Two-mode Dicke model of 50 qubits with a diamagnetic term

N = 50 qubits with Pauli matrices X, Y, Z couple to two untruncated modes through q = a + a†, q′ = b + b† and y = ΣXᵢ/√N. In units of a's quantum,
H = a†a + 2.25b†b + 0.5ΣZᵢ + 0.1q² + 0.3qy + 0.6q′y.
Enclose the ground energy E over all spin sectors, and ⟨q²⟩.

Bounds and percentage ranges are rounded outwards (lower ends down, upper ends up), and product states' energies are rounded up. Gaps and percentage errors come from the printed numbers.

With |A|² = A†A, a†a = |a − a†|²/4 + q²/4 − 1/2, so the commuting coordinates x = (q, q′, y) have the potential xᵀKx/4, with K = [1.4, 0, 0.6; 0, 2.25, 1.2; 0.6, 1.2, 0]. The qubits' splitting is Δ = 1. If their total spin were an oscillator (Holstein–Primakoff), the squared frequencies would be the eigenvalues of diag(1, 2.25, 1)(K + diag(0, 0, 1)), so z³ − 7.4625z² + 9.95z − 0.729 = 0 and z ≈ 0.0778, 1.63, 5.76. The unrounded roots estimate E as (Σ√z − 4.25)/2 − 25 ≈ −25.1479. A product state with ⟨X⟩ = 0, and each mode in its best Gaussian state, gives E ≤ −24.9083. Ritz's method on 19065 permutation-symmetric states about it gives E ≤ −25.1374, a gain of C ≈ 0.229.

From below, subtract |A|²/4 for one operator A on each mode and each qubit, as if the ground state were a Gaussian in x.
For a: A = (a − a†) + 1.129q − 0.044q′ + 0.354y. Its commutator leaves (1.129 − 1)/2 = 0.0645.
For b: A = 1.5(b − b†) − 0.066q + 1.439q′ + 0.641y. Its commutator leaves (2.1585 − 2.25)/2 = −0.04575.
For a qubit: A = −icY + 1.013(X − y/√50) + (0.347q + 0.419q′ + 0.699y)/√50. Its own X has the weight 1.013 + (0.699 − 1.013)/50 = 1.00672, so c = 1/1.00672 ≈ 0.993325 makes the commutator supply 0.5Z. In the sum over the group, Σ(X − y/√N)² = N − y² and its cross terms cancel, so the group costs 50(c² + 1.013²)/4 ≤ 25.1608.
Let W's rows be the linear forms in x that end each A. What is left of K is
K + diag(0, 0, 1.013²) − WᵀW = [0.000594, −0.000743, 0.000087; −0.000743, 0.001782, 0.000296; 0.000087, 0.000296, 0.001371].
That is positive semidefinite, with the nonzero pivots 5.9e-4, 8.5e-4, 0.0012, so E ≥ 0.0645 − 0.04575 − 25.1608 = −25.14205.

With more digits, and with parts of W left out:
restriction | lower bound | gap/C | time
no x in the modes' A (adiabatic) | −26.626 | 6.5 | 10 ms
W diagonal | −26.432 | 5.7 | 10 ms
no q or q′ in the qubits' A | −25.236 | 0.43 | 10 ms
no y in the modes' A | −25.529 | 1.7 | 10 ms
no restriction | −25.1407 | 0.014 | 10 ms
The oscillator estimate is too low by 3.1% to 4.6% of C.

Re-optimized squares give H + 0.05q² ≥ −25.0867 and H − 0.05q² ≥ −25.2048. Subtracting E ≤ −25.1374 and dividing shows 1.014 ≤ ⟨q²⟩ ≤ 1.348 in the ground state, where a's vacuum has 1.

With one thing changed, and C taken afresh in each row:
change | product state's ⟨X⟩ | its energy | oscillator estimate | E | gap/C
mode–qubit couplings × 0.25 | 0 | −24.9083920 | −24.9176522 | [−24.9176499, −24.9176491] | 8.6e-5
× 0.5 | 0 | −24.908392 | −24.947610 | [−24.947558, −24.947545] | 3.3e-4
× 0.75 | 0 | −24.90839 | −25.00780 | [−25.00734, −25.00720] | 0.0014
× 1.5 | 0.869 | −31.333 | unstable | [−31.551, −31.399] | 2.3
× 2 | 0.96 | −48.248 | unstable | [−48.381, −48.273] | 4.3
each N × 4 | 0 | −99.9083 | −100.1479 | [−100.1459, −100.1446] | 0.0055
each N × 20 | 0 | −499.90839 | −500.14787 | [−500.14746, −500.14718] | 0.0012